Single positivity conditions for spinless fermions on a graph of five sites and eight bonds

The c are fermion operators, and n = c†c. There are N particles. Enclose the lowest eigenvalue E₀ of
  (a) H = 4n₁n₂ + 4n₁n₃ + 4n₂n₃ + 4n₂n₄ + 4n₂n₅ + 4n₃n₄ + 4n₃n₅ + 4n₄n₅ + (c†₁c₂ − c†₁c₃ + c†₂c₃ − c†₂c₄ − c†₂c₅ + c†₃c₄ + c†₃c₅ + c†₄c₅ + h.c.); N = 2
  (b) H = 2n₁n₂ + 2n₁n₃ + 2n₂n₃ + 4n₂n₄ + 4n₂n₅ + 4n₃n₄ + 4n₃n₅ + 4n₄n₅ − (c†₁c₂ + c†₁c₃ − c†₂c₃ − c†₂c₄ − c†₂c₅ − c†₃c₄ − c†₃c₅ + c†₄c₅ + h.c.); N = 2

Bounds are rounded outwards (lower ones down, upper ones up). Percentages come from the rounded numbers as printed.

(a) H is unchanged by complex conjugation and the site permutation (4 5). Average the ground state over the group that these generate, and write ≃ between operators that then have equal means. Then H ≃ 2c†₁c₂ − 2c†₁c₃ + 2c†₂c₃ − 4c†₂c₄ + 4c†₃c₄ + 2c†₄c₅ + 4n₁n₂ + 4n₁n₃ + 4n₂n₃ + 8n₂n₄ + 8n₃n₄ + 4n₄n₅. The aim is to write this as a constant plus positive multiples of operators P with ⟨P⟩ ≥ 0. Below, |A|² is A†A. The standard conditions D, Q and G are A†A for A made of cc, c†c† and c†c, while T1 and T2 are A†A + AA† for ccc and c†cc.

With inequalities on single sites and bonds, the operators are
  P₁ = 2 − Σn ≃ 2 − n₁ − n₂ − n₃ − 2n₄ (mean 0)
  P₂ = n₁n₂ (D)
  P₃ = |n₁(1 − n₂) + c†₁c₂|² = n₁ + n₂ − 2n₁n₂ + (c†₁c₂ + h.c.) ≃ n₁ + n₂ + 2c†₁c₂ − 2n₁n₂
  P₄ = |2n₁(1 − n₂) + c†₁c₂|² = 4n₁ + n₂ − 5n₁n₂ + (2c†₁c₂ + h.c.) ≃ 4n₁ + n₂ + 4c†₁c₂ − 5n₁n₂
  P₅ = n₁n₃ (D)
  P₆ = |n₁(1 − n₃) − c†₁c₃|² = n₁ + n₃ − 2n₁n₃ − (c†₁c₃ + h.c.) ≃ n₁ + n₃ − 2c†₁c₃ − 2n₁n₃
  P₇ = |2n₁(1 − n₃) − c†₁c₃|² = 4n₁ + n₃ − 5n₁n₃ − (2c†₁c₃ + h.c.) ≃ 4n₁ + n₃ − 4c†₁c₃ − 5n₁n₃
  P₈ = n₂n₃ (D)
  P₉ = (1 − n₂)(1 − n₃) = 1 − n₂ − n₃ + n₂n₃ (Q)
  P₁₀ = |n₂(1 − n₃) + c†₂c₃|² = n₂ + n₃ − 2n₂n₃ + (c†₂c₃ + h.c.) ≃ n₂ + n₃ + 2c†₂c₃ − 2n₂n₃
  P₁₁ = n₂n₄ (D)
  P₁₂ = |n₂(1 − n₄) − c†₂c₄|² = n₂ + n₄ − 2n₂n₄ − (c†₂c₄ + h.c.) ≃ n₂ + n₄ − 2c†₂c₄ − 2n₂n₄
  P₁₃ = n₃n₄ (D)
  P₁₄ = |n₃(1 − n₄) + c†₃c₄|² = n₃ + n₄ − 2n₃n₄ + (c†₃c₄ + h.c.) ≃ n₃ + n₄ + 2c†₃c₄ − 2n₃n₄
  P₁₅ = n₄n₅ (D)
  P₁₆ = |n₄(1 − n₅) + c†₄c₅|² = n₄ + n₅ − 2n₄n₅ + (c†₄c₅ + h.c.) ≃ 2n₄ + 2c†₄c₅ − 2n₄n₅
Then 4H ≃ 12P₁ + 25P₂ + 2P₃ + P₄ + 25P₅ + 2P₆ + P₇ + 21P₈ + 3P₉ + 4P₁₀ + 48P₁₁ + 8P₁₂ + 48P₁₃ + 8P₁₄ + 24P₁₅ + 4P₁₆ − 27, so E₀ ≥ −27/4 = −6.75.

Allowing triangles and tetrahedra too, the new operators are
  P₁₇ = Σn − 2 ≃ −2 + n₁ + n₂ + n₃ + 2n₄ (mean 0)
  P₁₈ = |c₁ + c₂ − c₃|² = n₁ + n₂ + n₃ + (c†₁c₂ − c†₁c₃ − c†₂c₃ + h.c.) ≃ n₁ + n₂ + n₃ + 2c†₁c₂ − 2c†₁c₃ − 2c†₂c₃
  P₁₉ = n₁n₂n₃ + (1 − n₁)(1 − n₂)(1 − n₃) = 1 − n₁ − n₂ − n₃ + n₁n₂ + n₁n₃ + n₂n₃ (T1)
  P₂₀ = |c₂ − c₃ − c₄ − c₅|² = n₂ + n₃ + n₄ + n₅ − (c†₂c₃ + c†₂c₄ + c†₂c₅ − c†₃c₄ − c†₃c₅ − c†₄c₅ + h.c.) ≃ n₂ + n₃ + 2n₄ − 2c†₂c₃ − 4c†₂c₄ + 4c†₃c₄ + 2c†₄c₅
  P₂₁ = (n₂ + n₃ + n₄ + n₅ − 1)(n₂ + n₃ + n₄ + n₅ − 2) = 2 − 2n₂ − 2n₃ − 2n₄ − 2n₅ + 2n₂n₃ + 2n₂n₄ + 2n₂n₅ + 2n₃n₄ + 2n₃n₅ + 2n₄n₅ ≃ 2 − 2n₂ − 2n₃ − 4n₄ + 2n₂n₃ + 4n₂n₄ + 4n₃n₄ + 2n₄n₅ (consecutive integers)
Then H ≃ 2P₈ + 3P₁₀ + 3P₁₇ + P₁₈ + 4P₁₉ + P₂₀ + 2P₂₁ − 2, so E₀ ≥ −2.

For an upper bound, take the state (unnormalized; a ket lists its sites' occupations, and its own creation operators stand in the order of those sites):
  3|10010⟩ − 3|10001⟩ − |01010⟩ + |01001⟩ + |00110⟩ − |00101⟩ + |00011⟩ on sites 1, 2, 3, 4 and 5, with ⟨c†₁c₂⟩ = −6/23, ⟨c†₁c₃⟩ = 6/23, ⟨c†₂c₃⟩ = −2/23, ⟨c†₂c₄⟩ = ⟨c†₂c₅⟩ = ⟨n₂n₄⟩ = ⟨n₂n₅⟩ = ⟨n₃n₄⟩ = ⟨n₃n₅⟩ = ⟨n₄n₅⟩ = 1/23, ⟨c†₃c₄⟩ = ⟨c†₃c₅⟩ = −1/23, ⟨c†₄c₅⟩ = −11/23, ⟨n₁n₂⟩ = ⟨n₁n₃⟩ = ⟨n₂n₃⟩ = 0
This gives 2·(−6/23) − 2·(6/23) + 2·(−2/23) − 4·(1/23) + 4·(−1/23) + 2·(−11/23) = −58/23 from the hopping and 20·(1/23) = 20/23 from the interaction. So ⟨H⟩ = −38/23 ≤ −1.6521.

Hence −2 ≤ E₀ ≤ −1.6521, a gap of 14% of the energy that the trial state gains by hopping (2.522). Numerically (uncertified) E₀ ≈ −1.6737, so the lower bound has 94% of the slack.

(b) H is unchanged by complex conjugation and the site permutations (2 3) and (4 5). Average the ground state over the group that these generate, and write ≃ between operators that then have equal means. Then H ≃ −4c†₁c₂ + 2c†₂c₃ + 8c†₂c₄ − 2c†₄c₅ + 4n₁n₂ + 2n₂n₃ + 16n₂n₄ + 4n₄n₅.

With inequalities on single sites and bonds, the operators are
  P₁ = 2 − Σn ≃ 2 − n₁ − 2n₂ − 2n₄ (mean 0)
  P₂ = n₁n₂ (D)
  P₃ = |n₁(1 − n₂) − c†₁c₂|² = n₁ + n₂ − 2n₁n₂ − (c†₁c₂ + h.c.) ≃ n₁ + n₂ − 2c†₁c₂ − 2n₁n₂
  P₄ = |2n₁(1 − n₂) − c†₁c₂|² = 4n₁ + n₂ − 5n₁n₂ − (2c†₁c₂ + h.c.) ≃ 4n₁ + n₂ − 4c†₁c₂ − 5n₁n₂
  P₅ = n₂n₃ (D)
  P₆ = (1 − n₂)(1 − n₃) = 1 − n₂ − n₃ + n₂n₃ ≃ 1 − 2n₂ + n₂n₃ (Q)
  P₇ = |n₂(1 − n₃) + c†₂c₃|² = n₂ + n₃ − 2n₂n₃ + (c†₂c₃ + h.c.) ≃ 2n₂ + 2c†₂c₃ − 2n₂n₃
  P₈ = n₂n₄ (D)
  P₉ = |n₂(1 − n₄) + c†₂c₄|² = n₂ + n₄ − 2n₂n₄ + (c†₂c₄ + h.c.) ≃ n₂ + n₄ + 2c†₂c₄ − 2n₂n₄
  P₁₀ = n₄n₅ (D)
  P₁₁ = |n₄(1 − n₅) − c†₄c₅|² = n₄ + n₅ − 2n₄n₅ − (c†₄c₅ + h.c.) ≃ 2n₄ − 2c†₄c₅ − 2n₄n₅
Then 4H ≃ 12P₁ + 34P₂ + 4P₃ + 2P₄ + 13P₅ + 3P₆ + 4P₇ + 96P₈ + 16P₉ + 24P₁₀ + 4P₁₁ − 27, so E₀ ≥ −27/4 = −6.75.

Allowing triangles and tetrahedra too, the new operators are
  P₁₂ = Σn − 2 ≃ −2 + n₁ + 2n₂ + 2n₄ (mean 0)
  P₁₃ = |c₁ − c₂ − c₃|² = n₁ + n₂ + n₃ − (c†₁c₂ + c†₁c₃ − c†₂c₃ + h.c.) ≃ n₁ + 2n₂ − 4c†₁c₂ + 2c†₂c₃
  P₁₄ = |2c†₁ + c†₂ + c†₃|² = 6 − 4n₁ − n₂ − n₃ − (2c†₁c₂ + 2c†₁c₃ + c†₂c₃ + h.c.) ≃ 6 − 4n₁ − 2n₂ − 8c†₁c₂ − 2c†₂c₃
  P₁₅ = |c₂ + c₃ + c₄|² = n₂ + n₃ + n₄ + (c†₂c₃ + c†₂c₄ + c†₃c₄ + h.c.) ≃ 2n₂ + n₄ + 2c†₂c₃ + 4c†₂c₄
  P₁₆ = |c†₂ + c†₃ − c†₄ − c†₅|² = 4 − n₂ − n₃ − n₄ − n₅ − (c†₂c₃ − c†₂c₄ − c†₂c₅ − c†₃c₄ − c†₃c₅ + c†₄c₅ + h.c.) ≃ 4 − 2n₂ − 2n₄ − 2c†₂c₃ + 8c†₂c₄ − 2c†₄c₅
  P₁₇ = (n₂ + n₃ + n₄ + n₅ − 1)(n₂ + n₃ + n₄ + n₅ − 2) = 2 − 2n₂ − 2n₃ − 2n₄ − 2n₅ + 2n₂n₃ + 2n₂n₄ + 2n₂n₅ + 2n₃n₄ + 2n₃n₅ + 2n₄n₅ ≃ 2 − 4n₂ − 4n₄ + 2n₂n₃ + 8n₂n₄ + 2n₄n₅ (consecutive integers)
Then 3H ≃ 12P₂ + 24P₈ + 10P₁₀ + 2P₁₁ + 3P₁₂ + P₁₃ + P₁₄ + 4P₁₅ + P₁₆ + 3P₁₇ − 10, so E₀ ≥ −10/3 ≥ −3.3334.

Allowing sums of pairs on triangles too, the new operators are
  P₁₈ = n₂(1 − n₃) = n₂ − n₂n₃ (G)
  P₁₉ = n₂n₄n₅ + (1 − n₂)(1 − n₄)(1 − n₅) = 1 − n₂ − n₄ − n₅ + n₂n₄ + n₂n₅ + n₄n₅ ≃ 1 − n₂ − 2n₄ + 2n₂n₄ + n₄n₅ (T1)
  P₂₀ = |c†₁c†₂ + 2c†₁c†₃ + c†₂c†₃|² = 6 − 5n₁ − 2n₂ − 5n₃ + n₁n₂ + 4n₁n₃ + n₂n₃ − (2c†₁c₂ − c†₁c₃ + 2c†₂c₃ − 2n₁c†₂c₃ + n₂c†₁c₃ − 2n₃c†₁c₂ + h.c.) ≃ 6 − 5n₁ − 7n₂ − 2c†₁c₂ − 4c†₂c₃ + 5n₁n₂ + n₂n₃ + 4n₁c†₂c₃ + 2n₂c†₁c₃ (Q)
  P₂₁ = |c₂c₁ + 2c₃c₁ − c₃c₂|² = n₁n₂ + 4n₁n₃ + n₂n₃ + (2n₁c†₂c₃ + n₂c†₁c₃ − 2n₃c†₁c₂ + h.c.) ≃ 5n₁n₂ + n₂n₃ + 4n₁c†₂c₃ − 2n₂c†₁c₃ (D)
  P₂₂ = |c₂c₁ − 2c₃c₁ + c₃c₂|² = n₁n₂ + 4n₁n₃ + n₂n₃ − (2n₁c†₂c₃ + n₂c†₁c₃ + 2n₃c†₁c₂ + h.c.) ≃ 5n₁n₂ + n₂n₃ − 4n₁c†₂c₃ − 6n₂c†₁c₃ (D)
  P₂₃ = |c†₁c†₂ − 2c†₁c†₃ − c†₂c†₃|² = 6 − 5n₁ − 2n₂ − 5n₃ + n₁n₂ + 4n₁n₃ + n₂n₃ − (2c†₁c₂ + c†₁c₃ − 2c†₂c₃ + 2n₁c†₂c₃ − n₂c†₁c₃ − 2n₃c†₁c₂ + h.c.) ≃ 6 − 5n₁ − 7n₂ − 6c†₁c₂ + 4c†₂c₃ + 5n₁n₂ + n₂n₃ − 4n₁c†₂c₃ + 6n₂c†₁c₃ (Q)
Then 120H ≃ 86P₁₀ + 100P₁₁ + 414P₁₂ + 36P₁₄ + 200P₁₅ + 20P₁₆ + 183P₁₇ + 222P₁₈ + 228P₁₉ + 33P₂₀ + 15P₂₁ + 27P₂₂ + 21P₂₃ − 386, so E₀ ≥ −193/60 ≥ −3.2167.

For an upper bound, take the state:
  2|11000⟩ + 2|10100⟩ − 5|10010⟩ − 5|10001⟩ − |01010⟩ − |01001⟩ − |00110⟩ − |00101⟩ on sites 1, 2, 3, 4 and 5, with ⟨c†₁c₂⟩ = ⟨c†₁c₃⟩ = 5/31, ⟨c†₂c₃⟩ = 3/31, ⟨c†₂c₄⟩ = ⟨c†₂c₅⟩ = ⟨c†₃c₄⟩ = ⟨c†₃c₅⟩ = −5/31, ⟨c†₄c₅⟩ = 27/62, ⟨n₁n₂⟩ = ⟨n₁n₃⟩ = 2/31, ⟨n₂n₃⟩ = ⟨n₄n₅⟩ = 0, ⟨n₂n₄⟩ = ⟨n₂n₅⟩ = ⟨n₃n₄⟩ = ⟨n₃n₅⟩ = 1/62
This gives −4·(5/31) + 2·(3/31) + 8·(−5/31) − 2·(27/62) = −81/31 from the hopping and 4·(2/31) + 16·(1/62) = 16/31 from the interaction. So ⟨H⟩ = −65/31 ≤ −2.0967.

Hence −3.2167 ≤ E₀ ≤ −2.0967, a gap of 43% of the energy that the trial state gains by hopping (2.613). Numerically E₀ ≈ −2.1101, so the lower bound has 99% of the slack.